Spectral gap of a quantum graph with seven vertices and eleven wires

The wires are AC, BC, CE, DF, EG of length 1; AD, BF, FG of length 2; DG, EF of length 3; AB of length 4. The Hamiltonian is −d²/dx², with ψ continuous and outgoing slopes that add up to zero at each vertex, so λ₁ = 0. Bound the gap λ₂. How far does it rise when two vertices are merged?

Bounds are rounded outwards (lower ones down, upper ones up). Percentages and ratios come from the printed bounds.

No single cut disconnects the graph, so rearrangement compares it with a ring of the same length 21: λ₂ ≥ 4π²/441 ≥ 0.0895.

From above, take ψ linear on each wire, with A = 11, B = 11, C = 7, D = −5, E = −5, F = −6, G = −11.

wire | ℓ | ∫ψ′² | ∫ψ | ∫ψ²
AB | 4 | 0 | 44 | 484
AC | 1 | 16 | 9 | 247/3
AD | 2 | 128 | 6 | 182/3
BC | 1 | 16 | 9 | 247/3
BF | 2 | 289/2 | 5 | 182/3
CE | 1 | 144 | 1 | 13
DF | 1 | 1 | −11/2 | 91/3
DG | 3 | 12 | −24 | 201
EF | 3 | 1/3 | −33/2 | 91
EG | 1 | 36 | −8 | 67
FG | 2 | 25/2 | −17 | 446/3
all | 21 | 1531/3 | 3 | 1321

With its mean removed, λ₂ ≤ (1531/3)/(1321 − 3²/21) = 10717/27732 ≤ 0.3865.

On all such functions, ∫ψ′² − 0.36∫ψ² has the diagonal (0.91, 0.91, 2.64, 1.113, 1.733, 1.373, 1.113) and the off-diagonals −1.06 for ℓ = 1, −0.62 for ℓ = 2, −0.5133 for ℓ = 3 and −0.49 for ℓ = 4. Of its pivots 0.910, 0.646, −2.71, 1.42, 1.88, 1.47, 0.261, one is negative, so these functions' gap exceeds 0.36. The rest of a general ψ vanishes at the vertices, adds its energy without a cross term, and costs at least π²/16. By Cauchy–Schwarz, 1/λ₂ ≤ 1/0.36 + 16/π², so λ₂ ≥ 0.2273. Dividing the wires into equal elements, the same two arguments give:

length | nodes | lower | upper | width/upper | time
1 | 17 | 0.2873 | 0.2960 | 2.9% | 1 ms
1/2 | 38 | 0.2885 | 0.2907 | 0.76% | 2 ms
1/4 | 80 | 0.28884 | 0.28938 | 0.19% | 5 ms
1/8 | 164 | 0.28891 | 0.28906 | 0.052% | 20 ms

On a wire of length ℓ, a solution of energy k² is fixed by its end values, which allows an exact count. The number of levels below k² is Σ⌊kℓ/π⌋ plus the number of negative Gaussian pivots of the vertex matrix with diagonal Σ cot kℓ and off-diagonals −1/sin kℓ.

Here every kℓ is below π, so only the pivots count.

k | pivots, A to G | count
0.53753 | 1.56, 0.651, −15.6, 2.51, 3.33, 2.51, 0.00013 | 1
0.53754 | 1.56, 0.651, −15.6, 2.51, 3.33, 2.51, −0.00025 | 2

The count alone gives 0.288938 ≤ λ₂ ≤ 0.288950, and its lower bound is 3.2 times the first one.

Merging is one constraint, so the new gap lies between λ₂ and λ₃. The same count gives λ₃ ≤ 0.5875, and is repeated for seven of the 21 pairs, starting where the trial ψ differs most.

merged | trial ψ at its vertices | new λ₂ ≥ | new λ₂ ≤ | change of midpoint
A with G | 11, −11 | 0.43104 | 0.43105 | +49%
A with F | 11, −6 | 0.38103 | 0.38104 | +32%
A with E | 11, −5 | 0.36099 | 0.36100 | +25%
C with F | 7, −6 | 0.34867 | 0.34868 | +21%
D with G | −5, −11 | 0.29632 | 0.29633 | +2.6%
A with C | 11, 7 | 0.29846 | 0.29847 | +3.3%
E with F | −5, −6 | 0.28975 | 0.28976 | +0.28%

Among these, the largest rise is 49%, for A with G.